Two-electron density-matrix bounds for boron trichloride (BCl₃), (12e, 10o)

The model geometry is planar D3h, with these bond lengths in Å: each B–Cl 1.74. H is the Coulomb Hamiltonian of 12 electrons in the 10 natural orbitals of a ¹A₁ CASSCF/cc-pVDZ solution, with 22 inner orbitals (11 a₁, 1 a₂, 2 b₁, 8 b₂) kept full. This finite model is defined by its integrals in double precision, and its lower bounds say nothing about the continuum.

Orbitals (C2v labels; main atomic weights):
1 (a₂): nonbonding π; Cl2/Cl3 3p 100%
2 (b₁): nonbonding π; Cl1 3p 67%, Cl2/Cl3 3p 33%
3 (b₁): π(B–Cl); Cl 3p 76%, B 2p 23%
4 (a₁): σ(B–Cl); Cl 3p 67%, B 2s 30%
5 (a₁): σ(B–Cl1); Cl1 3p 48%, B 2p 26%
6 (b₂): σ(B–Cl2, B–Cl3); Cl2/Cl3 3p 72%, B 2p 26%
7 (a₁): σ*(B–Cl); B 2s 50%, Cl 3p 32%, non-valence 11%
8 (b₁): π*(B–Cl); B 2p 71%, Cl 3p 23%
9 (a₁): σ*(B–Cl1); B 2p 43%, Cl1 3p 15%, non-valence 23%
10 (b₂): σ*(B–Cl2, B–Cl3); B 2p 43%, Cl2/Cl3 3p 24%, non-valence 23%

The determinant Φ with occupations |2222220000⟩ lies at −1403.3229 hartree. E is H's lowest singlet eigenvalue, in millihartree (mEh) from there, and −E will be called the correlation energy. How closely does each positivity condition bound E, and what does it forbid?

Energy bounds are rounded outwards (lower ones down, upper ones up). The gaps and percentages that follow come from the printed numbers, and are rounded down where marked ≥.

⟨H⟩ is linear in the one- and two-electron density matrices (the moments), so its minimum under conditions that every state obeys is a lower bound, here certified in interval arithmetic. The minimizing moments are called the optimum. With annihilators a, occupations n = a†a and their total N, ⟨B†B⟩ ≥ 0 for any linear combination B of monomials aa (D), a†a† (Q) or a†a (G). For aaa (T1) or a†aa (T2), the three-electron terms cancel in ⟨B†B + BB†⟩ ≥ 0. The moments are spin-invariant, and obey the sum rules ⟨X(N − 12)⟩ = ⟨XS_z⟩ = 0 for X = 1 or a†a. So the 12 electrons form 21 singlet and 45 triplet pairs, and the 8 holes 10 and 18. The 737 distinct moments fill blocks of these sizes.
operators | A₁ | A₂ | B₁ | B₂
D, Q, spin 0 | 20 | 10 | 14 | 11
D, Q, spin 1 | 10 | 10 | 14 | 11
G, spin 0 | 30 | 20 | 28 | 22
G, spin 1 | 30 | 20 | 28 | 22
T1, spin 1/2 | 88 | 77 | 87 | 78
T1, spin 3/2 | 26 | 34 | 30 | 30
T2, spin 1/2 | 268 | 232 | 264 | 236
T2, spin 3/2 | 114 | 111 | 117 | 108

H couples Φ by V = 112 mEh to a function with occupations |2221121010⟩ that lies Δ = 1747 above it, so those two alone reach about Δ/2 − √(V² + Δ²/4) = −7.2. Full CI (3,564 ¹A₁ functions) gives a state Ψ with the leading weights |2222220000⟩ 0.957, |2221121010⟩ 0.0041, |2221211001⟩ 0.0041, |2211221100⟩ 0.0029, |2212120110⟩ 0.0028, |2212210101⟩ 0.0028 and occupations 1.993, 1.993, 1.987, 1.980, 1.979, 1.979, 0.025, 0.025, 0.019, 0.019. Ψ proves E ≤ −67.372 and is numerically exact, so a lower bound's gap to that is its own slack. Among cheaper upper bounds, CISD (94 functions) gives −64.0, CISDT (467 functions) gives −65.37 and CISDTQ (1,425 functions) gives −67.273.

In the ladder, Pauli caps each spin orbital at one electron. An eigenvalue is the least value of a condition's mean square over B with coefficients of norm 1, and the last column has those below −10⁻⁵ of the next two conditions, at each optimum.
conditions | E ≥ | gap | gap over −E | seconds | eigenvalues
D | −6312 | 6244.628 | 9269% | 0.2 | Q −3.2, G −14
D+Pauli | −5332 | 5264.628 | 7814% | 0.2 | Q −1.0, G −9.8
DQ | −361 | 293.628 | 436% | 0.3 | G −1.2, T1 −0.17
DG | −83.44 | 16.068 | 24% | 0.3 | Q −0.022, T1 −0.014
DQG | −76.11 | 8.738 | 13% | 0.4 | T1 −0.0053, T2 −0.0082
DQG+T1 | −70.51 | 3.138 | 4.7% | 1 | T2 −0.0022
DQG+T2 | −67.630 | 0.258 | 0.38% | 7.2 | –
DQG+T1+T2 | −67.630 | 0.258 | 0.38% | 10.0 | –

D alone lets orbital 4 [σ(B–Cl)] hold 5.56 electrons, and Pauli closes 16% of the D gap.

The D+Pauli optimum violates Q, for example on orbitals 4 [σ(B–Cl)] and 6 [σ(B–Cl2, B–Cl3)]. For B = a†₄↑a†₆↑, B†B = (1−n₄↑)(1−n₆↑) = 1 − n₄↑ − n₆↑ + n₄↑n₆↑ has the rounded mean 0.000 in Ψ, but −0.992 in that optimum. In all, Q closes 94% of the D+Pauli gap. Imposing this inequality alone gives E ≥ −5305, or 0.5% of the gain from Q. All of Q on these 2 orbitals gives E ≥ −5222, or 2.2% of that gain.

The DQ optimum violates G, for example on orbitals 4 [σ(B–Cl)], 5 [σ(B–Cl1)], 6 [σ(B–Cl2, B–Cl3)], 7 [σ*(B–Cl)], 9 [σ*(B–Cl1)] and 10 [σ*(B–Cl2, B–Cl3)]. Take B₁ = a†₁₀↑a₆↑, B₂ = a†₉↑a₅↑ and B₃ = a†₄↑a₇↑.
rounded mean of | Ψ | DQ
B₁†B₁ = n₆↑(1−n₁₀↑) = n₆↑ − n₆↑n₁₀↑ | 0.987 | 0.935
B₂†B₂ = n₅↑(1−n₉↑) = n₅↑ − n₅↑n₉↑ | 0.987 | 0.935
B₃†B₃ = (1−n₄↑)n₇↑ = n₇↑ − n₄↑n₇↑ | 0.006 | 0.065
B₁†B₂ = a†₆↑a₁₀↑a†₉↑a₅↑ = −a†₆↑a†₉↑a₁₀↑a₅↑ | −0.005 | −0.001
B₁†B₃ = a†₆↑a₁₀↑a†₄↑a₇↑ = a†₄↑a†₆↑a₁₀↑a₇↑ | 0.013 | 0.265
B₂†B₃ = a†₅↑a₉↑a†₄↑a₇↑ = a†₄↑a†₅↑a₉↑a₇↑ | −0.013 | −0.265
For B = B₁ − B₂ − 3B₃, the last column gives ⟨B†B⟩ = 0.935 + 0.935 + 9×0.065 + 2×0.001 − 6×0.265 − 6×0.265 = −0.723, against 1.882 in Ψ. In all, G closes 97% of the DQ gap. Imposing this 3×3 block alone gives E ≥ −349, or 4.2% of the gain from G. All of G on these 6 orbitals gives E ≥ −230.6, or 46% of that gain.

The DG optimum violates Q, for example on orbitals 1, 2 [nonbonding π]. Take B₁ = a†₁↑a†₁↓ and B₂ = a†₂↑a†₂↓.
rounded mean of | Ψ | DG
B₁†B₁ = (1−n₁↑)(1−n₁↓) = 1 − n₁↑ − n₁↓ + n₁↑n₁↓ | 0.001 | 0.000
B₂†B₂ = (1−n₂↑)(1−n₂↓) = 1 − n₂↑ − n₂↓ + n₂↑n₂↓ | 0.001 | 0.000
B₁†B₂ = a₁↓a₁↑a†₂↑a†₂↓ = a†₂↑a†₂↓a₁↓a₁↑ | 0.001 | −0.007
In the last column B₁ has a mean square of about zero, which by Cauchy–Schwarz leaves no room for such a cross term. For B = B₁ + B₂, ⟨B†B⟩ = 0.000 + 0.000 − 2×0.007 = −0.014, against 0.004 in Ψ. In all, Q closes 46% of the DG gap. Imposing this 2×2 block alone gives E ≥ −83.41, or 0.4% of the gain from Q. All of Q on these 2 orbitals gives E ≥ −83.25, or 2.6% of that gain.

The DQG optimum violates T1, for example on orbitals 3 [π(B–Cl)], 4 [σ(B–Cl)], 7 [σ*(B–Cl)], 8 [π*(B–Cl)] and 10 [σ*(B–Cl2, B–Cl3)]. Take B₁ = a₁₀↓a₇↑a₃↑ and B₂ = a₁₀↓a₈↑a₄↑ (braces are anticommutators).
rounded mean of | Ψ | DQG
{B₁†, B₁} = n₃↑n₇↑n₁₀↓ + (1−n₃↑)(1−n₇↑)(1−n₁₀↓) = 1 − n₃↑ − n₇↑ − n₁₀↓ + n₃↑n₇↑ + n₃↑n₁₀↓ + n₇↑n₁₀↓ | 0.0071 | 0.0097
{B₂†, B₂} = n₄↑n₈↑n₁₀↓ + (1−n₄↑)(1−n₈↑)(1−n₁₀↓) | 0.0074 | 0.0013
{B₁†, B₂} = [n₁₀↓ + (1−n₁₀↓)]a†₃↑a†₇↑a₈↑a₄↑ = a†₃↑a†₇↑a₈↑a₄↑ | 0.0051 | 0.0054
In the last column the cross term's size exceeds the Cauchy–Schwarz limit √(0.0097×0.0013) = 0.0036. For B = B₁ − 2B₂, ⟨B†B + BB†⟩ = 0.0097 + 4×0.0013 − 4×0.0054 = −0.0067, against 0.0163 in Ψ. In all, T1 closes 64% of the DQG gap. Imposing this 2×2 block alone gives E ≥ −76.07, or 0.7% of the gain from T1. All of T1 on these 5 orbitals gives E ≥ −76.02, or 1.6% of that gain.

The DQG optimum violates T2, for example on orbitals 4 [σ(B–Cl)] and 7 [σ*(B–Cl)]. For B = a†₄↓a₇↑a₄↑, {B†, B} = n₄↑(1−n₄↓)n₇↑ + (1−n₄↑)n₄↓(1−n₇↑) = n₄↓ − n₄↑n₄↓ + n₄↑n₇↑ − n₄↓n₇↑ has the mean 0.0034 in Ψ, but −0.0014 in that optimum. In all, T2 closes 97% of the DQG gap. Imposing this inequality alone gives E ≥ −76.05, or 0.7% of the gain from T2. All of T2 on these 2 orbitals gives E ≥ −76.05, or 0.7% of that gain.

The DQG+T1 optimum violates T2, for example on orbitals 1, 2 [nonbonding π], 3 [π(B–Cl)] and 8 [π*(B–Cl)]. Take B₁ = a†₈↓a₈↑a₃↑, B₂ = a†₁↓a₃↑a₁↑ and B₃ = a†₂↓a₃↑a₂↑.
rounded mean of | Ψ | DQG+T1
{B₁†, B₁} = n₃↑n₈↑(1−n₈↓) + (1−n₃↑)(1−n₈↑)n₈↓ = n₈↓ + n₃↑n₈↑ − n₃↑n₈↓ − n₈↑n₈↓ | 0.00434 | 0.00291
{B₂†, B₂} = n₁↑(1−n₁↓)n₃↑ + (1−n₁↑)n₁↓(1−n₃↑) | 0.00212 | 0.00238
{B₃†, B₃} = n₂↑(1−n₂↓)n₃↑ + (1−n₂↑)n₂↓(1−n₃↑) | 0.00212 | 0.00238
{B₁†, B₂} = −[n₃↑ + (1−n₃↑)]a†₁↓a†₈↑a₈↓a₁↑ = −a†₁↓a†₈↑a₈↓a₁↑ | 0.00202 | 0.00181
{B₁†, B₃} = −[n₃↑ + (1−n₃↑)]a†₂↓a†₈↑a₈↓a₂↑ = −a†₂↓a†₈↑a₈↓a₂↑ | 0.00202 | 0.00181
{B₂†, B₃} = [n₃↑ + (1−n₃↑)]a†₁↑a†₂↓a₂↑a₁↓ = a†₁↑a†₂↓a₂↑a₁↓ | −0.00009 | −0.00037
For B = B₁ − B₂ − B₃, the last column gives ⟨B†B + BB†⟩ = 0.00291 + 0.00238 + 0.00238 − 2×0.00181 − 2×0.00181 − 2×0.00037 = −0.00031, against 0.00032 in Ψ. In all, T2 closes 92% of the DQG+T1 gap. Imposing this 3×3 block alone gains next to nothing. All of T2 on these 4 orbitals gains next to nothing.

The optima's moments, here and above, are uncertified. In this selection, n with no arrow counts both spins, and S is an orbital's spin.
rounded mean of | Ψ | DQG+T1+T2 | DQG+T1 | DQG | DQ
n₁, n₂ | 1.993 | 1.993 | 1.992 | 1.991 | 1.937
n₃ | 1.987 | 1.987 | 1.985 | 1.984 | 1.849
n₄ | 1.980 | 1.980 | 1.980 | 1.976 | 1.871
n₅, n₆ | 1.979 | 1.978 | 1.977 | 1.976 | 1.870
n₇ | 0.025 | 0.026 | 0.029 | 0.028 | 0.129
n₈ | 0.025 | 0.026 | 0.028 | 0.033 | 0.276
n₉, n₁₀ | 0.019 | 0.019 | 0.020 | 0.022 | 0.130
a†₉↑a†₉↓a₅↓a₅↑ | −0.047 | −0.048 | −0.049 | −0.059 | −0.237
a†₇↑a†₇↓a₄↓a₄↑ | −0.038 | −0.038 | −0.032 | −0.016 | −0.206
a†₈↑a†₈↓a₃↓a₃↑ | −0.037 | −0.038 | −0.041 | −0.052 | −0.224
S₃·S₈ | −0.006 | −0.006 | −0.006 | −0.004 | −0.024
S₅·S₉ | −0.005 | −0.005 | −0.005 | −0.005 | −0.001

So −67.630 ≤ E ≤ −67.372. CISD provably holds at least 64.0/76.11 ≥ 84.0% of the correlation energy by DQG, and 64.0/67.630 ≥ 94.6% by DQG+T1+T2.